Anticommutators of three-fermion operators for the Hubbard model on a graph of eight sites and nine bonds

The number of electrons is free. H is the hopping below for each spin, plus U(n↑ − ½)(n↓ − ½) on each site. Enclose the lowest eigenvalue E₀ for
  (a) the hopping (−2c₁†c₂ − 2c₁†c₃ − c₂†c₄ − c₃†c₄ − 3c₃†c₅ − 2c₄†c₆ − c₅†c₆ − 3c₆†c₇ − 3c₇†c₈ + h.c.), with U = 16, 16, 8, 8, 8, 16, 8, 8 site by site
  (b) the hopping (−3c₁†c₂ − 4c₁†c₃ − 4c₂†c₄ − 3c₃†c₄ − c₃†c₅ − 3c₄†c₆ − 3c₅†c₆ − c₆†c₇ − c₇†c₈ + h.c.), with U = 24, 8, 8, 24, 8, 24, 8, 24 site by site
  (c) the hopping (−4c₁†c₂ − c₁†c₃ − 4c₂†c₄ − 3c₃†c₄ − c₃†c₅ − 4c₄†c₆ − c₅†c₆ − 4c₆†c₇ − 3c₇†c₈ + h.c.), with U = 24, 24, 24, 24, 8, 8, 24, 8 site by site
  (d) the hopping (−3c₁†c₂ − 3c₁†c₃ − 4c₂†c₄ − 2c₃†c₄ − 4c₃†c₅ − 3c₄†c₆ − 3c₅†c₆ − 2c₆†c₇ − 2c₇†c₈ + h.c.), with U = 16, 16, 8, 8, 8, 16, 16, 8 site by site

Bounds are rounded outwards (lower ones down, upper ones up). Percentages come from the rounded numbers as printed.

(a) For the annihilator χ of one site and spin, let ζ = 2n − 1 for the opposite spin there. Let η be (U/8)ζχ plus each neighbour's annihilator times a share of that bond's hopping. Then η†η + ηη† is the number r², the sum of the squared coefficients. With A = rχ + η and B = rχ − η, A†A + BB† = 2r(r + K), where K is the site's shares of the bonds plus half its interaction. So K ≥ −r. Take
  at c₁, η = 2ζc₁ − c₂ − c₃, r² = 4 + 1 + 1 = 6
  at c₂, η = 2ζc₂ − c₁ − (1/2)c₄, r² = 4 + 1 + 1/4 = 21/4
  at c₃, η = ζc₃ − c₁ − (1/2)c₄ − 2c₅, r² = 1 + 1 + 1/4 + 4 = 25/4
  at c₄, η = ζc₄ − (1/2)c₂ − (1/2)c₃ − (1/2)c₆, r² = 1 + 1/4 + 1/4 + 1/4 = 7/4
  at c₅, η = ζc₅ − c₃ − (1/2)c₆, r² = 1 + 1 + 1/4 = 9/4
  at c₆, η = 2ζc₆ − (3/2)c₄ − (1/2)c₅ − (3/2)c₇, r² = 4 + 9/4 + 1/4 + 9/4 = 35/4
  at c₇, η = ζc₇ − (3/2)c₆ − 2c₈, r² = 1 + 9/4 + 4 = 29/4
  at c₈, η = ζc₈ − c₇, r² = 1 + 1 = 2
Each bond's two shares add up to its hopping, so H is the sum of the K over sites and spins, and E₀ ≥ −2(√6 + √21/2 + 5/2 + √7/2 + 3/2 + √35/2 + √29/2 + √2) ≥ −34.2570.

For an upper bound, use a product of dimers, between which hopping has mean 0. A dimer with hopping t and repulsions U and U′ has the ground-state energy −√(4t² + (U + U′)²/16), and a lone electron has −U/4. Take the dimers 1–2, 3–5, 4–6 and 7–8. Then E₀ ≤ −√(16 + 64) − √(36 + 16) − √(16 + 36) − √(36 + 16) = −4√5 − 6√13 ≤ −30.5775.

Hence −34.2570 ≤ E₀ ≤ −30.5775, a gap of 43% of the trial energy's depth below the level of separate atoms (at −22).

(b) Take
  at c₁, η = 3ζc₁ − (5/2)c₂ − 3c₃, r² = 9 + 25/4 + 9 = 97/4
  at c₂, η = ζc₂ − (1/2)c₁ − c₄, r² = 1 + 1/4 + 1 = 9/4
  at c₃, η = ζc₃ − c₁ − c₄ − (1/2)c₅, r² = 1 + 1 + 1 + 1/4 = 13/4
  at c₄, η = 3ζc₄ − 3c₂ − 2c₃ − (3/2)c₆, r² = 9 + 9 + 4 + 9/4 = 97/4
  at c₅, η = ζc₅ − (1/2)c₃ − (1/2)c₆, r² = 1 + 1/4 + 1/4 = 3/2
  at c₆, η = 3ζc₆ − (3/2)c₄ − (5/2)c₅ − c₇, r² = 9 + 9/4 + 25/4 + 1 = 37/2
  at c₇, η = ζc₇ − (1/2)c₈, r² = 1 + 1/4 = 5/4
  at c₈, η = 3ζc₈ − (1/2)c₇, r² = 9 + 1/4 = 37/4
So E₀ ≥ −2(√97/2 + 3/2 + √13/2 + √97/2 + √6/2 + √74/2 + √5/2 + √37/2) ≥ −45.6740.

Take the dimers 1–3, 2–4, 5–6 and 7–8. Then E₀ ≤ −√(64 + 64) − √(64 + 64) − √(36 + 64) − √(4 + 64) = −10 − 16√2 − 2√17 ≤ −40.8736.

Hence −45.6740 ≤ E₀ ≤ −40.8736, a gap of 54% of the trial energy's depth below the level of separate atoms (at −32).

(c) Take
  at c₁, η = 3ζc₁ − 2c₂ − (1/2)c₃, r² = 9 + 4 + 1/4 = 53/4
  at c₂, η = 3ζc₂ − 2c₁ − 2c₄, r² = 9 + 4 + 4 = 17
  at c₃, η = 3ζc₃ − (1/2)c₁ − c₄ − c₅, r² = 9 + 1/4 + 1 + 1 = 45/4
  at c₄, η = 3ζc₄ − 2c₂ − 2c₃ − 3c₆, r² = 9 + 4 + 4 + 9 = 26
  at c₅, η = ζc₅ − (1/2)c₆, r² = 1 + 1/4 = 5/4
  at c₆, η = ζc₆ − c₄ − (1/2)c₅ − c₇, r² = 1 + 1 + 1/4 + 1 = 13/4
  at c₇, η = 3ζc₇ − 3c₆ − (5/2)c₈, r² = 9 + 9 + 25/4 = 97/4
  at c₈, η = ζc₈ − (1/2)c₇, r² = 1 + 1/4 = 5/4
So E₀ ≥ −2(√53/2 + √17 + 3√5/2 + √26 + √5/2 + √13/2 + √97/2 + √5/2) = −5√5 − √13 − 2√17 − 2√26 − √53 − √97 ≥ −50.3592.

Take the dimers 1–2, 3–5, 4–6 and 7–8. Then E₀ ≤ −√(64 + 144) − √(4 + 64) − √(64 + 64) − √(36 + 64) = −10 − 8√2 − 4√13 − 2√17 ≤ −43.9821.

Hence −50.3592 ≤ E₀ ≤ −43.9821, a gap of 80% of the trial energy's depth below the level of separate atoms (at −36).

(d) Take
  at c₁, η = 2ζc₁ − (3/2)c₂ − (3/2)c₃, r² = 4 + 9/4 + 9/4 = 17/2
  at c₂, η = 2ζc₂ − (3/2)c₁ − (5/2)c₄, r² = 4 + 9/4 + 25/4 = 25/2
  at c₃, η = ζc₃ − (3/2)c₁ − c₄ − (5/2)c₅, r² = 1 + 9/4 + 1 + 25/4 = 21/2
  at c₄, η = ζc₄ − (3/2)c₂ − c₃ − (3/2)c₆, r² = 1 + 9/4 + 1 + 9/4 = 13/2
  at c₅, η = ζc₅ − (3/2)c₃ − c₆, r² = 1 + 9/4 + 1 = 17/4
  at c₆, η = 2ζc₆ − (3/2)c₄ − 2c₅ − c₇, r² = 4 + 9/4 + 4 + 1 = 45/4
  at c₇, η = 2ζc₇ − c₆ − (3/2)c₈, r² = 4 + 1 + 9/4 = 29/4
  at c₈, η = ζc₈ − (1/2)c₇, r² = 1 + 1/4 = 5/4
So E₀ ≥ −2(√34/2 + 5√2/2 + √42/2 + √26/2 + √17/2 + 3√5/2 + √29/2 + √5/2) ≥ −42.9344.

Take the dimers 1–2, 3–5, 4–6 and 7–8. Then E₀ ≤ −√(36 + 64) − √(64 + 16) − √(36 + 36) − √(16 + 36) = −10 − 6√2 − 4√5 − 2√13 ≤ −34.6406.

Hence −42.9344 ≤ E₀ ≤ −34.6406, a gap of 78% of the trial energy's depth below the level of separate atoms (at −24).